Bounds on Be₂H⁷⁺ (isosceles triangle with apex angle 120°, R = 0.5 bohr) carried over from other molecules

Two electrons move in the continuum around fixed nuclei: Be(1) and Be(2) are each a distance R from H, at an angle of 120°, where R = 0.5. In atomic units Ĥ = h₁ + h₂ + 1/r₁₂, with h = −∇²/2 − 4/r_Be(1) − 1/r_H − 4/r_Be(2). Energies omit the nuclear repulsion, 2·4/0.5 + 16/0.866 ≈ 34.48. The point group is C2v, with Be(1) at (0, 0.43, −0.03), H at (0, 0, 0.22) and Be(2) at (0, −0.43, −0.03). How well do certified results for other charges and sizes bound the energy E of its lowest singlet and triplet, with no new integral?

Bounds are rounded outwards (lower ones down, upper ones up), with L/κ and its weighted sum rounded down and the cost of missing charge up. Percentages come from the printed numbers.

Let another molecule have the certified lower bound L, and fit on some of these centres when enlarged κ times. Scaling gives κT − ΣZ/r + 1/r₁₂ ≥ L/κ with its charges Z, where T is the kinetic energy. Averaging over equivalent placings shares those charges out. From a library of solved molecules of comparable charge and size, a linear program picks some, with weights w that use no more repulsion than Ĥ has (Σw ≤ 1), and leave a share t = 1 − Σwκ ≥ 0 of T. If charges totalling z are missing once w is rounded down, they and tT are bounded like a hydrogenic atom, which costs z²/t for singlets and 5z²/(8t) for triplets. Then E is at least Σ wL/κ less that cost. Each row names a molecule, its charges and the centres that it is put on, and κ is the first two centres' distance here over that in the molecule (rounded up if irrational).

singlets of diatomics | L | κ | Z at Be(1) | Z at H | L/κ | w
Be₂⁶⁺ (4, 4) on Be(1), Be(2) | −23.854 | 0.866025/1 ≈ 0.86603 | 4 | 0 | −27.545 | 0.789
C₂¹⁰⁺ (6, 6) on Be(1), Be(2) | −50.861 | 0.866025/0.8 ≈ 1.08254 | 6 | 0 | −46.984 | 0.059
NC¹¹⁺ (7, 6) on H, Be(1) | −90.585 | 0.5/0.3 = 5/3 | 3 | 7 | −54.351 | 0.142
N₂¹²⁺ (7, 7) on Be(1), Be(2) | −79.698 | 0.866025/0.5 ≈ 1.73206 | 7 | 0 | −46.014 | 0.007
weighted sum |  | 59757517/60000000 | 3.985 | 0.994 | −32.5451 | 0.997

With z = 2·0.015 + 0.006 and t = 242483/60000000, E ≥ −32.5451 − 0.3207 = −32.8658.

singlets of up to three centres | L | κ | Z at Be(1) | Z at H | L/κ | w
He₂H³⁺ (2, 1, 2) on Be(1), H, Be(2) | −7.302 | 0.5/1.25 = 0.4 | 2 | 1 | −18.255 | 0.239
Li₂H⁵⁺ (3, 1, 3) on Be(1), H, Be(2) | −18.369 | 0.5/0.6 = 5/6 | 3 | 1 | −22.043 | 0.347
Be₂Li⁹⁺ (4, 3, 4) on Be(1), H, Be(2) | −40.544 | 0.5/0.5 = 1 | 4 | 3 | −40.544 | 0.137
N₂¹²⁺ (7, 7) on Be(1), Be(2) | −79.698 | 0.866025/0.5 ≈ 1.73206 | 7 | 0 | −46.014 | 0.275
weighted sum |  | 5988499/6000000 | 3.992 | 0.997 | −30.2203 | 0.998

With z = 2·0.008 + 0.003 and t = 11501/6000000, E ≥ −30.2203 − 0.1884 = −30.4087. From above, the library's best singlet trial function for this shape, that of Li₂H⁵⁺ (3, 1, 3) on Be(1), H, Be(2), with κ = 5/6, has T ≤ 8.509, 1/r₁₂ ≤ 1.455 and Σ1/r ≥ 4.060 at Be(1)/Be(2) and 3.966 at H, so E ≤ 8.509/(5/6)² + (1.455 − 8·4.060 − 3.966)/(5/6) ≤ −29.736.

triplets of diatomics | L | κ | Z at Be(1) | Z at H | L/κ | w
Be₂⁶⁺ (4, 4) on Be(1), Be(2) | −22.842 | 0.866025/1 ≈ 0.86603 | 4 | 0 | −26.376 | 0.831
C₂¹⁰⁺ (6, 6) on Be(1), Be(2) | −49.728 | 0.866025/0.8 ≈ 1.08254 | 6 | 0 | −45.937 | 0.006
N₂¹²⁺ (7, 7) on Be(1), Be(2) | −73.831 | 0.866025/0.5 ≈ 1.73206 | 7 | 0 | −42.627 | 0.037
OC¹²⁺ (8, 6) on H, Be(1) | −83.909 | 0.5/0.3 = 5/3 | 3 | 8 | −50.346 | 0.125
weighted sum |  | 299575717/300000000 | 3.994 | 1 | −30.0646 | 0.999

With z = 2·0.006 and t = 424283/300000000, E ≥ −30.0646 − 0.0637 = −30.1283.

triplets of up to three centres | L | κ | Z at Be(1) | Z at H | L/κ | w
Li₂H⁵⁺ (3, 1, 3) on Be(1), H, Be(2) | −16.728 | 0.5/0.6 = 5/6 | 3 | 1 | −20.074 | 0.253
Be₂Li⁹⁺ (4, 3, 4) on Be(1), H, Be(2) | −36.773 | 0.5/0.5 = 1 | 4 | 3 | −36.773 | 0.248
Li₂⁴⁺ (3, 3) on Be(1), Be(2) | −12.860 | 0.866025/1.25 ≈ 0.69283 | 3 | 0 | −18.562 | 0.31
N₂¹²⁺ (7, 7) on Be(1), Be(2) | −73.831 | 0.866025/0.5 ≈ 1.73206 | 7 | 0 | −42.627 | 0.187
weighted sum |  | 74812939/75000000 | 3.99 | 0.997 | −27.9239 | 0.998

With z = 2·0.01 + 0.003 and t = 187061/75000000, E ≥ −27.9239 − 0.1326 = −28.0565. From above, the library's best triplet trial function for this shape, that of Li₂H⁵⁺ (3, 1, 3) on Be(1), H, Be(2), with κ = 5/6, has T ≤ 11.152, 1/r₁₂ ≤ 0.986 and Σ1/r ≥ 4.235 at Be(1)/Be(2) and 3.453 at H, so E ≤ 11.152/(5/6)² + (0.986 − 8·4.235 − 3.453)/(5/6) ≤ −27.557.

Solving this system directly shows the losses. In brackets is each bound's distance from the direct upper bound, relative to the ionization energy (the ion's ground energy, from a separate trial function, less this level's upper bound: −15.895 + 29.870 = 13.975 for ¹A₁, −15.895 + 27.695 = 11.800 for ³B₂):

spin | direct enclosure | direct, without electron repulsion | carried lower bounds | carried upper bound
singlet | [−29.8706145, −29.8705917] | −31.800 (14%) | −32.8658 (21%), −30.4087 (3.9%) | −29.736 (0.96%)
triplet | [−27.6955976, −27.6955857] | −28.922 (10%) | −30.1283 (21%), −28.0565 (3.1%) | −27.557 (1.2%)

The carried bounds alone put the triplet at least 1.6795 above the singlet.